Ising model on the body-centred tetragonal lattice, with J₁, J₂, J₃, W and h

The infinite body-centred tetragonal lattice consists of the integer points (x, y, z) with all three coordinates even or all odd, with metric R² = x² + y² + 3z². Each site has a spin σ = ±1, and H = Σ J σᵢσⱼ + Σ W σᵢσⱼσₖ − Σ h σᵢ, counting each pair once, with couplings labelled by symmetry class. W acts on every image of the triangle (0,0,0), (2,0,0), (1,1,1) (8 per site).

class | R² | example | pairs per site
1 | 4 | (0,0,0) to (2,0,0) | 2
2 | 5 | (0,0,0) to (1,1,1) | 4
3 | 8 | (0,0,0) to (2,2,0) | 2

Bound the ground-state energy per site, E₀, for (J₁, J₂, J₃, W, h) = (3, 1, 1, −1, 3), (5, −2, 2, −1, 1) and (3, 1, 1, 1, 1).

With spatial averages M = ⟨σ⟩, C = ⟨σᵢσⱼ⟩ and T = ⟨σᵢσⱼσₖ⟩, the energy per site is E = 2J₁C₁ + 4J₂C₂ + 2J₃C₃ + 8WT − hM. An inequality that holds in every state of a small cluster can be averaged over all the cluster's symmetry images. That makes it a linear constraint on these moments in any configuration, periodic or not. Below, a, b, c, … are the values on a cluster's sites, in order, and brackets give the classes of their pairs. Each step adds a constraint that the last optimum violates, and minimizes E again. The steps were picked from a wider search, with the final certificate known.

For (3, 1, 1, −1, 3), E = −3M + 6C₁ + 4C₂ + 2C₃ − 8T. Term by term, E ≥ −23 at the moments (M, C₁, C₂, C₃, T) = (1, −1, −1, −1, 1).
On the pair a (0,0,0), b (1,1,1) [in class 2], L₁ = ⟨(1−a)(1−b)⟩ = 1 − 2M + C₂ ≥ 0. It was −2 at the last optimum; now linear programming gives E ≥ −20 at (0, −1, −1, −1, 1).
On the right triangle a (0,0,0), b (2,0,0), c (0,2,0) [ab, ac in class 1; bc in 3], ⟨(a+b+c)²⟩ = 3 + 4C₁ + 2C₃ ≥ 1, as the sum is odd, so L₂ = 1 + 2C₁ + C₃ ≥ 0. It was −2; now E ≥ −16 at (0, −1, −1, 1, 1).
On (0,0,0), (2,0,0), (1,1,1) [ab in 1; ac, bc in 2], (a+b+c)² ≥ 1 gives L₃ = 1 + C₁ + 2C₂ ≥ 0. It was −2; now E ≥ −27/2 at (1/2, −1, 0, 1, 1).
On (0,0,0), (2,0,0) [in class 1], L₄ = ⟨(1−a)(1−b)⟩ = 1 − 2M + C₁ ≥ 0. It was −1; now E ≥ −13 at (1/3, −1/3, −1/3, −1/3, 1).
On the square a (0,0,0), b (2,0,0), c (0,2,0), d (2,2,0) [ab, ac, bd, cd in 1; ad, bc in 3], ⟨(a+b+c+d−1)²⟩ = 5 − 8M + 8C₁ + 4C₃ ≥ 1, so L₅ = 1 − 2M + 2C₁ + C₃ ≥ 0. It was −2/3; now E ≥ −12 at (0, −1, 0, 1, 1).
On the tetrahedron a (0,0,0), b (2,0,0), c (1,−1,1), d (1,1,1), add these lines, whose means follow the arrows:
  −(a + b + c + d) → −4M
  2(ab + cd) → 4C₁
  2(ac + ad + bc + bd) → 8C₂
  −3(abc + abd + acd + bcd) → −12T
Over 2⁴ states the least sum is −4, so L₆ = 1 − M + C₁ + 2C₂ − 3T ≥ 0. It was −3; now E ≥ −6 at (0, 0, 1, −1, 1).
On the tetrahedron a (0,0,0), b (2,0,0), c (0,2,0), d (1,1,1), add:
  bc → C₃
  −(abd + acd) → −2T
Over 2⁴ states the least sum is −1, so L₇ = 1 + C₃ − 2T ≥ 0. It was −2; now E ≥ −11/2 at (0, −3/4, 1, 1/2, 3/4).
On a (0,0,0), b (2,0,0), c (0,2,0), d (2,2,0), e (1,1,1) [ab, ac, bd, cd in 1; ae, be, ce, de in 2; ad, bc in 3], ⟨(a+b+c+d−e)²⟩ = 5 + 8C₁ − 8C₂ + 4C₃ ≥ 1, so L₈ = 1 + 2C₁ − 2C₂ + C₃ ≥ 0. It was −2; now E ≥ −9/2 at (0, −1/4, 0, −1/2, 1/4).
The certificate is E + 9/2 = L₂ + (1/4)L₅ + (5/2)L₆ + (1/4)L₇ + (1/2)L₈, in which no term is negative. From above, a search of periodic cells suggests σ = −1 only where 2x + y + 2z ≡ 0, 1, 3, 4 mod 8 (8-site cell). Per cell 10 of 16, 16 of 32 and 12 of 16 pairs are antiparallel, which matches the optimum, so E₀ = −9/2.
Relative to the ordering energy (a uniformly random configuration’s energy minus this one’s), 9/2, the gap went 411%, 344%, 256%, 200%, 189%, 167%, 33%, 22%, 0, and dropping one constraint reopens it to 13% (L₂), 4.8% (L₅), 167% (L₆), 3.7% (L₇) or 22% (L₈). For general couplings the multipliers are (J₁ + 4J₂ + 2J₃ + 4W − h)/2 on L₂, (2J₃ + 4W + 2h − J₁)/4 on L₅, (J₁ − 2J₃ − 4W)/2 on L₆, (6J₃ − 3J₁ − 4W)/4 on L₇ and (J₁ − 4J₂ − 2J₃ − 4W)/2 on L₈. Varying h alone, the proof holds for 5/2 ≤ h ≤ 5.

For (5, −2, 2, −1, 1), E = −M + 10C₁ − 8C₂ + 4C₃ − 8T. With L₁ to L₈, E ≥ −12 at (0, 0, 1, 1, 1).
On (0,0,0), (2,0,0), (1,1,1) [ab in 1; ac, bc in 2; abc in T], L₉ = ⟨(1+a)(1+b)(1−c)⟩ = 1 + M + C₁ − 2C₂ − T ≥ 0. It was −2; now E ≥ −17/2 at (1/2, 0, 1/2, 0, 1/2).
On the sites of L₇, add:
  −(b + c) → −2M
  ab + ac → 2C₁
  −(bd + cd) → −2C₂
  2bc → 2C₃
  −(abd + acd) → −2T
Over 2⁴ states the least sum is −2, so L₁₀ = 1 − M + C₁ − C₂ + C₃ − T ≥ 0. It was −1/2; now E ≥ −23/3 at (1/3, −1/3, 1/3, 1/3, 1/3).
The certificate is E + 23/3 = (1/12)L₄ + (11/8)L₆ + (7/3)L₈ + (53/24)L₉ + (5/3)L₁₀. Take σ = −1 only where x − y ≡ 0 mod 3 (3-site cell). Per cell 4 of 6, 4 of 12 and 2 of 6 pairs are antiparallel, which matches the optimum, so E₀ = −23/3.
Relative to the ordering energy, 23/3, the gap went 57%, 11%, 0, and dropping one constraint reopens it to 24% (L₆), 8.1% (L₈), 57% (L₉) or 11% (L₁₀). Dropping just L₄ costs nothing. As C₁ = −1/3 + (1/6)L₄ + (1/4)L₆ + (2/3)L₈ − (1/12)L₉ − (2/3)L₁₀, any configuration within ε of E₀ has −1/3 − (2/5)ε ≤ C₁ ≤ −1/3 + 2ε.

For (3, 1, 1, 1, 1), E = −M + 6C₁ + 4C₂ + 2C₃ + 8T. With L₁ to L₁₀, E ≥ −12 at (0, −1, 0, 1, −1).
On the sites of L₆, add:
  a + b + c + d → 4M
  2(ab + cd) → 4C₁
  2(ac + ad + bc + bd) → 8C₂
  3(abc + abd + acd + bcd) → 12T
Over 2⁴ states the least sum is −4, so L₁₁ = 1 + M + C₁ + 2C₂ + 3T ≥ 0. It was −3; now E ≥ −11/2 at (1/2, 1/2, 1/2, −1, −1).
On the sites of L₉, L₁₂ = ⟨(1−a)(1−b)(1+c)⟩ = 1 − M + C₁ − 2C₂ + T ≥ 0. It was −1; now E ≥ −5 at (5/9, 5/9, 1/9, −1, −7/9).
On a (0,0,0), b (2,0,0), c (0,2,0), d (2,2,0), e (1,1,1), add:
  −2(a + b + c + d) → −8M
  ab + ac + bd + cd → 4C₁
  2(ad + bc) → 4C₃
  abe + ace + bde + cde → 4T
Over 2⁵ states the least sum is −4, so L₁₃ = 1 − 2M + C₁ + C₃ + T ≥ 0. It was −4/3; now E ≥ −41/9 at (1/9, −1/3, 1/9, −1/9, −1/3).
The certificate is E + 41/9 = (10/9)L₅ + (1/3)L₈ + (22/9)L₁₁ + (1/9)L₁₂ + (5/9)L₁₃. Take σ = −1 only where x − 2y ≡ 0, 1, 3, 4 mod 9 (9-site cell). Per cell 12 of 18, 16 of 36 and 10 of 18 pairs are antiparallel, which matches the optimum, so E₀ = −41/9.
Relative to the ordering energy, 41/9, the gap went 163%, 21%, 9.8%, 0, and dropping one constraint reopens it to 9.8% (L₅), 2.4% (L₈), 159% (L₁₁), 1.8% (L₁₂) or 9.8% (L₁₃). The simpler choice of σ = −1 only where 2x + y + 2z ≡ 0, 1, 2, 5 mod 8 (8-site cell) has moments (0, −1/4, 0, −1/2, −1/4), so the certificate's nonzero term is L₁₂ = 1/2, and it lies (1/9)·(1/2) = 1/18 above the lower bound.

The searches whose results were kept took 1 s.